Contact forces on a line: energy bounds for AAAABC with masses 2 : 1 : 6

Particles on a continuous line, at zero total momentum, have H = Σpᵢ²/2mᵢ − Σgᵢⱼ δ(xᵢ − xⱼ), with ħ = 1, masses m_A = 2, m_B = 1 and m_C = 6, and couplings g_AA = 0, g_AB = 1, g_AC = 4 and g_BC = 2. Like particles are bosons. Bound the bottom E of the spectrum of AAAABC, and test its stability.

Bounds given as decimals are rounded outwards (lower ones down, upper ones up), and decimal values of ε down. Percentages come from the printed numbers.

Pairs. If the kinetic energy is shared out as Σaᵢⱼpᵢⱼ², with pᵢⱼ conjugate to xᵢ − xⱼ, each attractive pair contributes at least −g²/4a. With μ the reduced mass, the naive a = 1/(10μ) drops the pairs' overall motion, and Hall and Post's a = (mᵢ + mⱼ)/(2μΣm) does not. Their optimized version also mixes spectators' momenta into each pᵢⱼ (particles are numbered alphabetically). Percentages are gaps to the best upper bound, relative to its size.
The attractive pairs AB, AC and BC get a = (3/20, 1/15, 7/60) and E ≥ 4 × (−5/3) + 4 × (−60) − 60/7 = −5360/21 (331%), or a = (3/20, 8/45, 49/180) and E ≥ 4 × (−5/3) + 4 × (−45/2) − 180/49 ≥ −100.35 (70%). With p₁₅ = (p₁ − p₅)/2 + (7/33)(p₂ + p₃ + p₄) + (13/55)p₆, p₁₆ = (p₁ − p₆)/2 − (41/108)(p₂ + p₃ + p₄) − (11/36)p₅ and p₅₆ = (p₅ − p₆)/2 − (37/88)(p₁ + p₂ + p₃ + p₄), the shares can be a = (0.13123, 0.30884, 0.25197), rounded down, and E ≥ −63.40 (7.1%).

Orderings. Cut space into the orderings of the particles, and split each contact's g into shares y and y′ for the two orderings that meet there. In one ordering, give the particles numbers u that step up by y from left to right. Completing the squares |∂ᵢΨ + 2mᵢuᵢΨ|², with Σmu shifted to 0, absorbs those shares and leaves the energy ε = −2[Σmu² − (Σmu)²/Σm], so E ≥ min ε. One choice is y = g/2. Another is Barta's, 2mᵢuᵢ = −∂ᵢ ln ψ for ψ = exp(−Σκᵢⱼ|xᵢ − xⱼ|) with κ = μg, and then ε is ψ's local energy. Mirror images are counted together.
Here κ = 0 (AA), 2/3 (AB), 6 (AC) and 12/7 (BC).
ordering | ε for y = g/2 | 2mu from ψ | its ε
AAAABC | −232/15 | −20/3, −20/3, −20/3, −20/3, 20/21, 180/7 | −100
AAAACB | −36 | −20/3, −20/3, −20/3, −20/3, 156/7, 92/21 | −668/7
AAABAC | −847/15 | −20/3, −20/3, −20/3, −8/21, −16/3, 180/7 | −2008/21
AAABCA | −201/5 | −20/3, −20/3, −20/3, −8/21, 96/7, 20/3 | −1264/21
AAACAB | −1087/15 | −20/3, −20/3, −20/3, 72/7, 16/3, 92/21 | −412/7
AAACBA | −757/15 | −20/3, −20/3, −20/3, 72/7, 64/21, 20/3 | −1216/21
AABAAC | −49 | −20/3, −20/3, −12/7, −16/3, −16/3, 180/7 | −5860/63
AABACA | −1327/15 | −20/3, −20/3, −12/7, −16/3, 96/7, 20/3 | −3628/63
AABCAA | −778/15 | −20/3, −20/3, −12/7, 12/7, 20/3, 20/3 | −2908/63
AACAAB | −227/3 | −20/3, −20/3, −12/7, 16/3, 16/3, 92/21 | −324/7
AACABA | −469/5 | −20/3, −20/3, −12/7, 16/3, 64/21, 20/3 | −136/3
ABAAAC | −607/15 | −20/3, −64/21, −16/3, −16/3, −16/3, 180/7 | −1936/21
ABAACA | −227/3 | −20/3, −64/21, −16/3, −16/3, 96/7, 20/3 | −1192/21
ACAAAB | −309/5 | −20/3, −96/7, 16/3, 16/3, 16/3, 92/21 | −404/7
BAAAAC | −463/15 | −92/21, −16/3, −16/3, −16/3, −16/3, 180/7 | −652/7
Halving is limited by AACABA, where u = (0, 0, 2, 4, 9/2, 5) and E ≥ −2[505/4 − (69/2)²/15] = −469/5 (58%). Barta's choice is limited by AAAABC, and gives E ≥ −100 (69%).

Best shares. Maximizing min ε, with y + y′ ≥ g at each contact, is a convex problem, whose solution is rounded here. The last column compares its multipliers with the orderings' probabilities in the best one-term trial state, each rounded so that they add up to 1.
ordering | y | ε | probability
AAAABC | 0, 0, 0, 1.56, 1.39 | −59.84 | 0.016 / 0.011
AAAACB | 0, 0, 0, 2.74, 0.61 | −60.32 | 0.077 / 0.057
AAABAC | 0, 0, 1.03, −0.56, 2.59 | −60.27 | 0.019 / 0.013
AAABCA | 0, 0, 1.17, 1.27, 1.41 | −59.78 | 0.042 / 0.041
AAACAB | 0, 0, 2.22, 1.26, 0.41 | −59.96 | 0.134 / 0.136
AAACBA | 0, 0, 2.38, 0.73, 0.59 | −60.14 | 0.075 / 0.081
AABAAC | 0, 0.56, −0.03, 0, 2.63 | −60.27 | 0.023 / 0.016
AABACA | 0, 0.67, −0.17, 2.07, 1.37 | −60.12 | 0.052 / 0.051
AABCAA | 0, 0.89, 1, 1.93, 0 | −60.29 | 0.066 / 0.072
AACAAB | 0, 1.72, 1.78, 0, 0.67 | −60.06 | 0.150 / 0.170
AACABA | 0, 1.84, 1.62, 0.11, 0.33 | −60.15 | 0.087 / 0.101
ABAAAC | 0.14, 0.44, 0, 0, 2.68 | −59.97 | 0.030 / 0.023
ABAACA | 0.2, 0.33, 0, 2.16, 1.32 | −59.99 | 0.068 / 0.071
ACAAAB | 1.24, 2.28, 0, 0, 0.8 | −60.32 | 0.113 / 0.119
BAAAAC | 0.86, 0, 0, 0, 2.76 | −60.03 | 0.048 / 0.038
So E ≥ −60.32, and with six decimals in y, E ≥ −60.11 (1.5%, 0.1 s).

Upper bounds. The state exp(−Σ c × gap between neighbours) is continuous if each rate c depends only on the two groups that the gap separates, and an ordering then has weight Π1/c, as does its mirror image.
Barta's ψ has c = 20/3 (A|AAABC), 92/21 (B|AAAAC), 180/7 (C|AAAAB), 40/3 (AA|AABC), 68/7 (AB|AAAC), 428/21 (AC|AAAB), 80/3 (BC|AAAA), 20 (AAA|ABC) and 316/21 (AAB|AAC), and the weighted mean of its ε gives E ≤ −58.29. Rates (7.4, 4.4, 23, 14, 10, 20, 24, 20, 16) give −58.84, and a sum of six such terms gives −59.20 (9.7 s).

Result. The same method bounds the fragments, whose energies are the break-up thresholds. For the whole cluster, −60.11 ≤ E ≤ −59.20. The thresholds obey E(AAAAC) ≥ −49.96, E(AAABC) ≥ −44.76, E(AAAC) + E(AB) ≥ −37.40 and E(AABC) + E(AA) ≥ −29.83, and the rest are no lower than the last, so AAAABC is stable by at least 9.2.